Weighted clusters for the spin-1/2 ring-exchange model on the pendant-spin sodalite net, J = (1, 0.6), K = 0.05

Spins 1/2 sit on the infinite sodalite net with one extra site hanging from every site. Its 3D cell has twelve sites (A1 to A6, B1 to B6), and A4(0,0,−1) is A4 shifted by (0,0,−1) cells. Each cell's 18 bonds form two symmetry classes:
class 1, J₁ = 1: A1–A2, A1–A3, A1–A4(0,0,−1), A1–A6(0,1,0), A2–A3(−1,0,0), A2–A4, A2–A5(0,1,0), A3–A5(0,0,−1), A3–A6, A4–A5, A4–A6(−1,0,0), A5–A6 (making a connected net)
class 2, J₂ = 0.6: A1–B1, A2–B2, A3–B4, A4–B3, A5–B5, A6–B6 (to the pendant sites, making dimers)
H = Σ J Sᵢ·Sⱼ + K Σ R counts each bond once, with K = 0.05 and ħ = 1. Each cell has a term R on the rings A1–A2–A5(0,1,0)–A6(0,1,0), A1–A3–A5(0,0,−1)–A4(0,0,−1) and A2–A3(−1,0,0)–A6(−1,0,0)–A4. It is the cyclic permutation of the four spins plus its inverse. Bound the ground-state energy per site, e.

Bounds are rounded outwards (lower ones down, upper ones up). Unless stated otherwise, gaps and percentages come from the printed numbers.

Let c₁, c₂ be the means of ⟨S·S⟩ over each class and r that of ⟨R⟩ over the rings. Then e = c₁ + 0.3 c₂ + 0.0125 r. One bond has S·S = −3/4, 1/4 at total spin 0, 1, with levels −0.75, 0.25 in class 1; −0.45, 0.15 in class 2. R lies between −2 and 2. Term by term, e ≥ −0.75 − (1/2) × 0.45 − (1/4) × 0.1 = −1.0000.

Any state bounds e from above. These repeat a unit along the given cell vectors, perhaps with commuting or disjoint gates on top, so that interval arithmetic can evaluate them on the infinite lattice.
optimized unit | repeated by | e ≤
24 unentangled spins | (1,1,0) (1,0,1) (0,1,1) | −0.325 + 10⁻⁶
two 11-site and two 1-site clusters | (1,1,0) (1,0,1) (0,1,1) | −0.3759
two 11-site and two 1-site clusters joined by four 4-site gates | (1,1,0) (1,0,1) (0,1,1) | −0.4010

For Anderson's cluster bound, spread one cell's total couplings, 12 for c₁, 3.6 for c₂ and 0.15 for r, over the matching terms in a cluster, to make an operator W. Averaged over its symmetry copies, ⟨W⟩ = 12e in the ground state, so e ≥ λ/12 for its lowest eigenvalue λ. The weights can be tuned, and other terms added with weights that cancel over equivalent places, since neither changes that average. These are six of 43 clusters tried with tuned weights, each the best trade-off of bound and simplicity in its size range, except III, picked as a weaker contrast:
I, A1 with its five neighbours and one further site: A1, A2, A6(0,1,0), A3, A4(0,0,−1), B1, A5(0,0,−1)
II, A1 with its five neighbours and two further sites: A1, B1, A2, A3, A4(0,0,−1), A6(0,1,0), A5(0,1,0), A5(0,0,−1)
III, a class-1 square with four of its twelve neighbours: A1, A2, A5(0,1,0), A6(0,1,0), B1, B2, B5(0,1,0), B6(0,1,0)
IV, a class-1 square with seven of its twelve neighbours: A1, A2, A5(0,1,0), A6(0,1,0), B2, B1, B5(0,1,0), A3, A4(0,1,0), A4(0,0,−1), A3(0,1,1)
V, a class-1 square with nine of its twelve neighbours: A1, A2, A5(0,1,0), A6(0,1,0), B2, B1, B5(0,1,0), A4, A3(−1,0,0), A3, A4(0,1,0), A4(0,0,−1), A3(0,1,1)
VI, a class-1 square with its twelve neighbours: A1, A2, A5(0,1,0), A6(0,1,0), B1, B2, B5(0,1,0), B6(0,1,0), A3, A4, A3(−1,0,0), A3(0,1,0), A4(0,1,0), A4(0,0,−1), A3(0,1,1), A4(1,1,0)

The table has certified lower bounds on e, with the number of free weights in brackets. The gap is from a row's best bound to the best trial state's energy, relative to 0.4041, that state's depth below the infinite-temperature energy 0.003125.
cluster | sites | bonds by class | equal weights | tuned weights | added pair terms | added four-site terms | gap | seconds
I | 7 | 6+1 | −0.4966 | −0.4551 (2) | −0.4546 (5) | −0.4544 (12) | 13% | 0.1
II | 8 | 8+1 | −0.5317 | −0.4545 (1) | −0.4542 (2) | none free | 13% | 0.2
III | 8 | 4+4 | −0.5195 | none free | none free | none free | 29% | <0.1
IV | 11 | 8+3 | −0.4614 | −0.4473 (3) | −0.4348 (10) | −0.4342 (83) | 8.2% | 19
V | 13 | 10+3 | −0.4563 | −0.4438 (4) | −0.4345 (16) | not run | 8.3% | 1
VI | 16 | 12+4 | −0.4591 | −0.4399 (1) | −0.4344 (3) | not run | 8.3% | 8
On IV, tuned weights close 23% of the gap from −0.4614, added pair terms 21% and added four-site terms 0.99%. The 7 sites of I beat the 8 of III by 0.0651.

Number the sites of VI from 1 to 16. Each row's terms share its weight evenly.
for | terms | equal weight | mean in a ground state of that W | tuned weight
c₁ | 1–2, 1–4, 2–3, 3–4 | 4 | −0.230 | 6.7
c₁ | 1–9, 1–14, 2–10, 2–11, 3–13, 3–15, 4–12, 4–16 | 8 | −0.403 | 5.3
c₂ | 1–5, 2–6, 3–7, 4–8 | 3.6 | −0.374 | 3.6
r | 1–2–3–4 | 0.15 | −0.110 | 0.15
Equal weights let c₁ be −0.403 on 1–9 but −0.230 on the equivalent 1–2. Tuning gives these two terms the weights 0.66 and 1.7, and both means become −0.326 in a mixture of the tuned W's lowest states. For total Sᶻ = 0, 1, 2, 3, 4, W's lowest levels are −5.2777, −5.2346, −5.1440, −4.9950, −4.7611, and no other sector goes below the least of them. With these rounded weights, interval Cholesky factorization proves W ≥ −5.2778, so e ≥ −0.4399.

That optimum still tells apart operators that the lattice makes equivalent. Added terms equalize the sets (a) and (b) in turn.
set | added terms | mean just before its turn | weight
(a) | S·S on 1–3, 2–4 | 0.205 | −0.8
(a) | S·S on 9–14, 10–11, 12–16, 13–15 | 0.250 | 0.8
(b) | S·S on 1–6, 1–8, 2–5, 2–7, 3–6, 3–8, 4–5, 4–7 | 0.234 | −2.7
(b) | S·S on 5–9, 5–14, 6–10, 6–11, 7–13, 7–15, 8–12, 8–16 | 0.240 | 2.7
The four earlier weights are now 6, 6, 3.6, 0.15. With this rounding, W ≥ −5.2129, so e ≥ −0.4345, a gain of 0.0054. With unrounded weights, the two steps bring 82% and 18% of the gain. The table's −0.4344 comes from a separate certificate, with the weights tuned to seven decimals.

The best lower bound is the table's entry for IV with added four-site terms, whose certificate isn't printed. So −0.4342 ≤ e ≤ −0.4010, which is 0.0760 to 0.1092 below the unentangled state's −0.325. Diagonalizing 12 sites with periods (1,0,0) (0,1,0) (0,0,1) gives an uncertified −0.3364, which the upper bound rules out for the infinite lattice.
uncertified mean | optimum of cluster IV | best trial state | difference × coefficient in e
c₁ | −0.3207 | −0.2926 | 0.0281
c₂ | −0.3835 | −0.3650 | 0.0056
r | 0.1310 | 0.0810 | −0.0006
The last column adds up to 0.0331, which differs from cluster IV's gap of 0.0332 owing to rounding.

Retuning cluster V, without added terms, at other values of K gives these bounds, beside its uncertified means:
K | e ≥ | c₁ | c₂ | r
−0.55 | −0.5630 | −0.30 | −0.27 | 1.31
−0.35 | −0.5049 | −0.32 | −0.31 | 1.01
−0.15 | −0.4632 | −0.33 | −0.35 | 0.64
0.25 | −0.4595 | −0.29 | −0.41 | −0.75
0.45 | −0.5144 | −0.25 | −0.34 | −1.40
0.85 | −0.6792 | −0.24 | −0.21 | −1.79
Used as a trial state at another K, the original ground state has energy e + (0.25 r)(K − 0.05), which can't be below that row's bound. Since e ≤ −0.4010, K = 0.45 gives r ≥ (−0.5144 + 0.4010)/0.1 ≥ −1.134 and K = −0.35 gives r ≤ (−0.5049 + 0.4010)/(−0.1) ≤ 1.039.